Density-matrix conditions for a 10-site piece of the triangular lattice in the extended Hubbard model

The sites, with one orbital each, lie on a triangular grid:

   1   2   3
 4   5       6   7
       8   9  10

The 14 nearest-neighbour bonds are 1–2–3, 4–5, 6–7, 8–9–10, 1–4, 1–5, 2–5, 3–6, 5–8, 6–9, 6–10 and 7–10. The Hamiltonian is H = −t Σ hᵢⱼ + U Σ nᵢ↑nᵢ↓ + V Σ (nᵢ − 1)(nⱼ − 1), where hᵢⱼ = Σσ (c†ᵢσ cⱼσ + h.c.) hops along a bond. Here t = 1, U = 8 and V = 2 on the bonds, so energies are in units of t.

We bound E₀, the lowest energy of this finite lattice model with nine electrons and any spin, by minimizing ⟨H⟩ under conditions that every two-electron density matrix obeys. The dual solutions are verified in interval arithmetic.

Bounds are rounded outwards (lower ones down, upper ones up, after a tiny safety margin that can shift even round values). Gaps, gains and their percentages come from the printed numbers.

The one-electron levels are −2.935, −2.569, −1.072, −0.618, 0.285, 0.463, 1.158, 1.473, 1.618 and 2.197, so nine free electrons leave an open shell, with one in the orbital at 0.285. The best determinant found gives E₀ ≤ −5.493 and a Lanczos vector of spin 1/2 over 52,920 determinants gives E₀ ≤ −6.986, a correlation energy of 1.493.

Averaged over spin rotations and the symmetry (1↔10, 2↔9, 3↔8, 4↔7, 5↔6), the one- and two-electron density matrices have 1355 distinct entries, which fix ⟨H⟩ and are tied by ⟨Σnᵢ⟩ = 9 and ⟨c†c(Σnᵢ − 9)⟩ = 0. Condition D asks for ⟨A†A⟩ ≥ 0 for every combination A of products cc, which gives blocks of 55 singlet and 45 triplet pairs. Alone, it lets all 36 electron pairs take the ground state of two electrons with the one-body terms divided by 8, after the products of charges are expanded. That energy is at least −2.3517 for a singlet and −2.3511 for a triplet, so E₀ ≥ 28 + 36×(−2.3517) = −56.6612. This puts 4.63 electrons in one orbital.

Q does the same for c†c†, and G for c†c less a constant, with 100 charge and 100 spin operators. T1 and T2 ask for ⟨A†A + AA†⟩ ≥ 0 with A made of ccc or of c†cc, in which three-electron terms cancel. Here their terms lie on at most two sites or on one of the 20 connected triples. Symmetry splits the blocks further.

conditions | largest block | seconds | E₀ ≥ | gap/correlation energy
DQ | 30 | 1.9 | −24.968 | 1204%
DG | 50 | 2.8 | −8.568 | 106%
DQG | 50 | 3.7 | −8.521 | 103%
DQG + T1 | 65 | 4.8 | −8.142 | 77%
DQG + T2 terms within a bond | 50 | 3.7 | −8.490 | 101%
DQG + T2 terms on any two sites | 140 | 5.5 | −8.216 | 82%
DQG + T1 + T2 | 200 | 15 | −7.844 | 57%

The optima found violate the missing conditions by these lowest eigenvalues, for A with a unit vector of coefficients over distinct products of spin orbitals.

optimum | Q (singlet, triplet) | G (charge, spin) | T1 (spin ½, 3/2) | T2 (spin ½, 3/2)
D | −3.5, −3.5 | −16, −16 | −3.5, −1.3 | −12, −12
DQ | imposed | −2.7, −1.7 | −0.50, −0.49 | −2.5, −1.2
DG | −0.060, −0.0091 | imposed | −0.057, −0.040 | −0.069, −0.059
DQG | imposed | imposed | −0.051, −0.042 | −0.054, −0.059
DQG + T1 | imposed | imposed | imposed | −0.036, −0.048

A most violated T2 operator at the DQG optimum has 0%, 46% and 54% of its weight on one, two and three sites. Of the 0.677 that T1 and T2 gain together, T1 alone brings 56% and T2 within bonds 5%. Taking one block out of DQG lowers its unrounded bound by 16.446 for G's charge block, 0.654 for D's singlets, 0.559 for G's spin block, 0.047 for Q's singlets and 0.026 for D's triplets, and by under 0.001 for Q's triplets. Some of the uncertified optimal moments compare with the symmetry-averaged trial state's as follows.

moment | DQ | DQG | all five | trial state
⟨n₁⟩ | 0.978 | 0.872 | 0.873 | 0.859
⟨n₂⟩ | 0.922 | 0.912 | 0.908 | 0.901
⟨n₃⟩ | 0.761 | 0.923 | 0.929 | 0.949
⟨n₄⟩ | 0.876 | 0.916 | 0.916 | 0.946
⟨n₅⟩ | 0.963 | 0.878 | 0.874 | 0.845
⟨n₁↑n₁↓⟩ | 0.000 | 0.031 | 0.043 | 0.049
⟨n₂↑n₂↓⟩ | 0.000 | 0.045 | 0.062 | 0.063
⟨n₃↑n₃↓⟩ | 0.000 | 0.041 | 0.056 | 0.068
⟨n₄↑n₄↓⟩ | 0.000 | 0.027 | 0.034 | 0.037
⟨n₅↑n₅↓⟩ | 0.000 | 0.042 | 0.066 | 0.066
⟨h₁₂⟩ | 0.083 | 0.667 | 0.679 | 0.569
⟨h₁₄⟩ | 0.105 | 0.830 | 0.778 | 0.886
⟨h₁₅⟩ | −0.056 | 0.677 | 0.657 | 0.793
⟨h₂₃⟩ | 0.273 | 0.897 | 0.932 | 0.981
⟨h₂₅⟩ | 0.106 | 0.580 | 0.595 | 0.642
⟨S₁·S₂⟩ | −0.00005 | −0.203 | −0.209 | −0.124
⟨S₁·S₄⟩ | 0.000 | −0.330 | −0.297 | −0.378
⟨S₁·S₅⟩ | −0.00005 | −0.146 | −0.102 | −0.174
⟨S₂·S₃⟩ | 0.000 | −0.376 | −0.358 | −0.370
natural occupation 4 | 1.001 | 1.442 | 1.421 | 1.472
natural occupation 5 | 0.999 | 0.758 | 0.702 | 0.964
natural occupation 6 | 0.993 | 0.624 | 0.654 | 0.507

As the electron number N varies, the first three rungs give these lower bounds.

N | best determinant | trial spin | E₀ ≤ | DQ | DG | DQG | last gap/correlation energy
5 | −4.713 | 1/2 | −6.137 | −9.165 | −6.441 | −6.438 | 21%
6 | −6.648 | 0 | −8.125 | −14.453 | −8.731 | −8.719 | 40%
7 | −6.941 | 1/2 | −8.674 | −18.128 | −9.832 | −9.807 | 65%
8 | −7.061 | 0 | −8.746 | −21.672 | −9.839 | −9.808 | 63%
9 | −5.493 | 1/2 | −6.986 | −24.968 | −8.568 | −8.521 | 103%
10 | −3.789 | 0 | −4.721 | −28.001 | −5.681 | −5.544 | 88%
11 | 2.772 | 1/2 | 1.539 | −17.321 | −0.934 | −0.186 | 140%